Ground-state bootstrap of a double well coupled to two harmonic modes

On the whole of ℝ³, with ħ = 1, H = ½(p_x² + p_y² + p_z²) + V and
  V = 0.5(x² − 2)² + 0.25(y − x)² + 0.5(z − y)².
Bound the ground energy E₀ on both sides.

Bounds, including derived ones, are rounded outwards (lower ones down, upper ones up). Widths, growth factors and percentages come from the printed numbers, and keep two significant digits.

Expanded, V = 0.5x⁴ − 1.75x² − 0.5xy + 0.75y² − yz + 0.5z² + 2. The ground state is invariant under (x, y, z) → (−x, −y, −z). The partial derivatives of V are
  V_x = 2x³ − 3.5x − 0.5y
  V_y = −0.5x + 1.5y − z
  V_z = −y + z
Stationarity, ⟨[H, O]⟩ = 0, gives
  O = xp_x: ⟨p_x²⟩ = 2⟨x⁴⟩ − 3.5⟨x²⟩ − 0.5⟨xy⟩
  O = yp_y: ⟨p_y²⟩ = −0.5⟨xy⟩ + 1.5⟨y²⟩ − ⟨yz⟩
  O = zp_z: ⟨p_z²⟩ = −⟨yz⟩ + ⟨z²⟩
  O = xp_y − yp_x: −2⟨x³y⟩ − 0.5⟨x²⟩ + 5⟨xy⟩ − ⟨xz⟩ + 0.5⟨y²⟩ = 0
  O = xp_z − zp_x: −2⟨x³z⟩ − ⟨xy⟩ + 4.5⟨xz⟩ + 0.5⟨yz⟩ = 0
So E₀ = ⟨ε⟩, with ε = 1.5x⁴ − 3.5x² − xy + 1.5y² − 2yz + z² + 2.

Every state has ⟨O†O⟩ ≥ 0, and the ground state also has ⟨O†[H, O]⟩ ≥ 0, as O cannot lower its energy. For O = ∂_x + W, with a polynomial W, these are ⟨P⟩ ≥ 0 and ⟨N⟩ ≥ 0, where
  P = xV_x + W² − W_x, N = ½V_xx − 2WV_x + 0.5|∇W|², and likewise in the other variables.

From below:
  O = ∂_x + 0.62x − 0.35y − 0.14z: P₁ = 2x⁴ − 3.1156x² − 0.934xy − 0.1736xz + 0.1225y² + 0.098yz + 0.0196z² − 0.62
  O = ∂_y − 0.35x + y − 0.58z: P₂ = 0.1225x² − 1.2xy + 0.406xz + 2.5y² − 2.16yz + 0.3364z² − 1
  O = ∂_z − 0.14x − 0.58y + 0.8z: P₃ = 0.0196x² + 0.1624xy − 0.224xz + 0.3364y² − 1.928yz + 1.64z² − 0.8
  ε − 0.5P₁ − 0.5P₂ − 0.5P₃ = 0.5x⁴ − 2.01325x² − 0.0142xy − 0.0042xz + 0.02055y² − 0.005yz + 0.002z² + 3.21
This equals 1.13 + Σ vᵀGv, where the positive pivots of G's Gaussian elimination show that it is a sum of squares:
  v = (x², 1), G = [0.5, −1.011125; −1.011125, 2.08], pivots ≈ 0.50, 0.035
  v = (z, y, x), G = [0.002, −0.0025, −0.0021; −0.0025, 0.02055, −0.0071; −0.0021, −0.0071, 0.009], pivots ≈ 0.0020, 0.017, 0.0014
Hence E₀ ≥ 1.13.

Give weight 1 to x and weight 2 to y, z and each momentum. Both conditions, for all O up to a total weight, and stationarity, for products of two such O, form a semidefinite program in the moments. Its least and greatest ⟨H⟩ bound E₀, and its duals are checked exactly. The width between the bounds is relative to the zero-point energy, E₀ − min V ≈ 2.23.

constraints | free moments | lower | upper | width | seconds
⟨V⟩ with position moments only | 7 | 0 | none | — | 0.01
weight 2, without ⟨O†[H, O]⟩ ≥ 0 | 6 | 1.19 | none | — | 0.02
weight 2 (8 operators) | 6 | 1.19 | 2.62 | 0.64 | 0.04
weight 3 (14 operators) | 15 | 2.09 | 2.62 | 0.24 | 0.07
weight 4 (35 operators) | 31 | 2.2313 | 2.264 | 0.015 | 0.3
weight 5 (56 operators) | 69 | 2.232886 | 2.23351 | 2.8×10⁻⁴ | 2
weight 6 (112 operators) | 107 | 2.23293405 | 2.23293410 | 2.2×10⁻⁸ | 11

Trial states give E₀ ≤ 2.42 (Hartree product) and E₀ ≤ 2.23293420 (34 oscillator states a variable). The bootstrap's upper bound passes the first at weight 4.

With constraints left out at weight 5, each bound's distance from the opposite end of the best interval, [2.23293405, 2.23293410], grows by the factor in brackets:

restriction | lower | upper
momenta appear in no product | 2.12 (×2300) | 2.59 (×620)
no O above weight 2 mixes variables | 2.221 (×250) | 2.285 (×90)
⟨O†O⟩ only without momenta | 2.2314 (×32) | 2.247 (×24)
⟨O†[H, O]⟩ ≥ 0 only to weight 4, stationarity kept | 2.2313 (×34) | 2.264 (×54)
no O of weight 5 acts on z | 2.23240 (×11) | 2.244 (×19)

The same constraints bound other means. The further columns are uncertified.

mean of | certified at weight 5 | a loose optimum at weight 2, without ⟨O†[H, O]⟩ ≥ 0 | Hartree product state
x² | [1.4219, 1.4236] | 2.01 | 1.54
y² | [1.5858, 1.5909] | 1.96 | 1.66
z² | [1.7239, 1.7296] | 2.08 | 1.76
xy | [1.0798, 1.0836] | 1.52 | 1.26
yz | [1.3109, 1.3163] | 1.67 | 1.26
xz | [1.0348, 1.0390] | 1.44 | 1.26
x⁴ | [3.2057, 3.2108] | 4.06 | 3.55
p_x² | [0.8948, 0.8974] | 0.31 | 1.08

O = x + 0.58y + 0.59z − 0.11x³ has zero mean, ⟨O[H, O]⟩ ≤ 0.5476 and ⟨O²⟩ ≥ 4.7724, so E₁ − E₀ ≤ 0.115 (diagonalization gives 0.089). A Gaussian with variances 0.2, 0.41 and 0.5, centred at (−1.2, −1.2, −1.2), gives E₀ ≤ 2.469, above the best upper bound by 11% of the zero-point energy. The harmonic approximation min V + ½Σω, with min V ≈ 0 and ω ≈ 0.46, 1.50, 2.92, gives 2.44, which is provably too high.